Moment bounds for a linear bridge between formally t₂g³ and t₂g⁴ ions

The cluster has eight orbitals and 11 electrons, with model parameters in eV:
- ions A and B: orbitals xz, yz and xy at ε = −10.4; U = 5, J = 0.8
- ligand L: orbitals x and y at ε = 0; no interaction
Each atom has Σ εᵢnᵢ + U Σ nᵢ↑nᵢ↓, plus Kanamori's (U − 5J/2)nᵢnⱼ − 2J Sᵢ·Sⱼ + J(c†ᵢ↑c†ᵢ↓cⱼ↓cⱼ↑ + h.c.) for each pair of its orbitals. The hopping −t Σσ (c†ᵢσ cⱼσ + h.c.) has t = 0.9 for A(xz)–L(x), A(yz)–L(y), B(xz)–L(x) and B(yz)–L(y).

E(S) is this finite model's lowest energy with total spin S, measured from −45.4 eV, the rounded minimum without hopping. Do high-degree operators on single atoms or bilinears between atoms give the better lower bound?

Bounds are rounded outwards (lower ones down, upper ones up). Gaps and percentages come from the printed numbers.

Writing n(s) for n electrons with spin s, the interacting atoms have these lowest energies at and near their fillings:
- A and B: 2(0) at −16.6; 2(1) at −18.2; 3(1/2) at −21; 3(3/2) at −23.4; 4(0) at −20.4; 4(1) at −22; 5(1/2) at −18

Without hopping, a lowest state has 3(3/2) on A, 4(0) on L and 4(1) on B, at −23.4 − 22. With it, numerical eigenvectors give E(1/2) ≤ −1.3671, E(3/2) ≤ −1.2780 and E(5/2) ≤ −1.2672. For certified lower bounds we minimize ⟨H⟩ over symmetric moments that make ⟨X†Y⟩ positive semidefinite for X and Y in one list for the whole cluster, in a state annihilated by Σnᵢ − 11, by the total Sᶻ − S and S⁺, and by operators that lead to an impossible sector. The list always has 1, c, c† and the bilinears within each atom.

One route adds the bilinears between atoms, which gives the D, Q and G conditions. The other makes each interacting atom's density matrix positive, and adds the spin-½ parts of its cubic operators c†cc and quintic ones c†c†ccc, with adjoints, in which just one orbital, a hopping one, appears an odd number of times. For example, with A's orbitals numbered in order, the commutator of c₁↑ with that atom's energy is −10.4c₁↑ + 5n₁↓c₁↑ + 2.6n₂↑c₁↑ + 3.4n₂↓c₁↑ − 0.8S⁻₂c₁↓ + 0.8c†₁↓c₂↓c₂↑ + 2.6n₃↑c₁↑ + 3.4n₃↓c₁↑ − 0.8S⁻₃c₁↓ + 0.8c†₁↓c₃↓c₃↑. Spin dressing adds Sᶻc↑ + S⁻c↓, with an ion's spin and another atom's hopping electron.

constraints | moments for each S | seconds | E(1/2) ≥ | E(3/2) ≥ | E(5/2) ≥ | gap/|E(1/2)|
atomic density matrices | 132, 132, 132 | 0.5 | −3.010 | −2.258 | −1.506 | 120%
those + cubic | 216, 216, 216 | 1.7 | −1.996 | −1.844 | −1.419 | 46%
those + cubic + quintic | 938, 938, 938 | 33 | −1.784 | −1.694 | −1.419 | 30%
DQG | 208, 208, 208 | 0.9 | −1.773 | −1.695 | −1.2770 | 30%
DQG + atomic density matrices | 246, 246, 246 | 2.7 | −1.710 | −1.585 | −1.2770 | 25%
both routes | 1024, 1024, 1024 | 39 | −1.639 | −1.509 | −1.2701 | 20%
both + spin dressing | 1209, 1209, 1209 | 65 | −1.533 | −1.460 | −1.2692 | 12%

For the doublet, which hopping takes down to −1.37 eV, the two routes do about equally well. The trial states put the quartet 89.1 meV above the doublet, but the best bracket on E(3/2) is 182 meV wide, so the table doesn't prove that order. These are some uncertified optimal moments for S = 1/2, each rounded on its own, where a hop is Σσ (c†c + h.c.).

mean of | first row | with cubic | DQG | last row | trial state, symmetrized
electrons in A(xz) | 1.174 | 1.170 | 1.160 | 1.239 | 1.124
electrons in A(xy) | 1.652 | 1.494 | 1.367 | 1.284 | 1.498
electrons in L(x) | 1.500 | 1.665 | 1.813 | 1.739 | 1.753
spin squared on A | 2.000 | 2.229 | 2.505 | 2.371 | 2.412
hop A(xz)–L(x) | 1.225 | 0.846 | 0.613 | 0.720 | 0.693
spin product of A and B | −1.250 | −1.652 | −2.037 | −1.926 | −1.970

Scaling every hopping changes the comparison as follows.

S | factor | E(S) ≤ | with cubic | gap | DQG | gap
1/2 | 0.25 | −0.0963 | −0.1566 | 63% | −0.721 | 649%
1/2 | 0.5 | −0.3726 | −0.598 | 60% | −0.933 | 150%
1/2 | 2 | −4.6414 | −5.449 | 17% | −4.838 | 4.2%
1/2 | 4 | −13.5204 | −14.316 | 5.9% | −13.630 | 0.81%
3/2 | 0.25 | −0.1050 | −0.1554 | 48% | −0.720 | 586%
3/2 | 0.5 | −0.3851 | −0.584 | 52% | −0.926 | 140%
3/2 | 2 | −4.0249 | −4.865 | 21% | −4.233 | 5.2%
3/2 | 4 | −10.8374 | −11.958 | 10% | −10.978 | 1.3%
5/2 | 0.25 | −0.11490 | −0.1308 | 14% | −0.11523 | 0.29%
5/2 | 0.5 | −0.4086 | −0.4636 | 13% | −0.4114 | 0.69%
5/2 | 2 | −3.4096 | −3.654 | 7.2% | −3.4239 | 0.42%
5/2 | 4 | −8.1968 | −8.477 | 3.4% | −8.2087 | 0.15%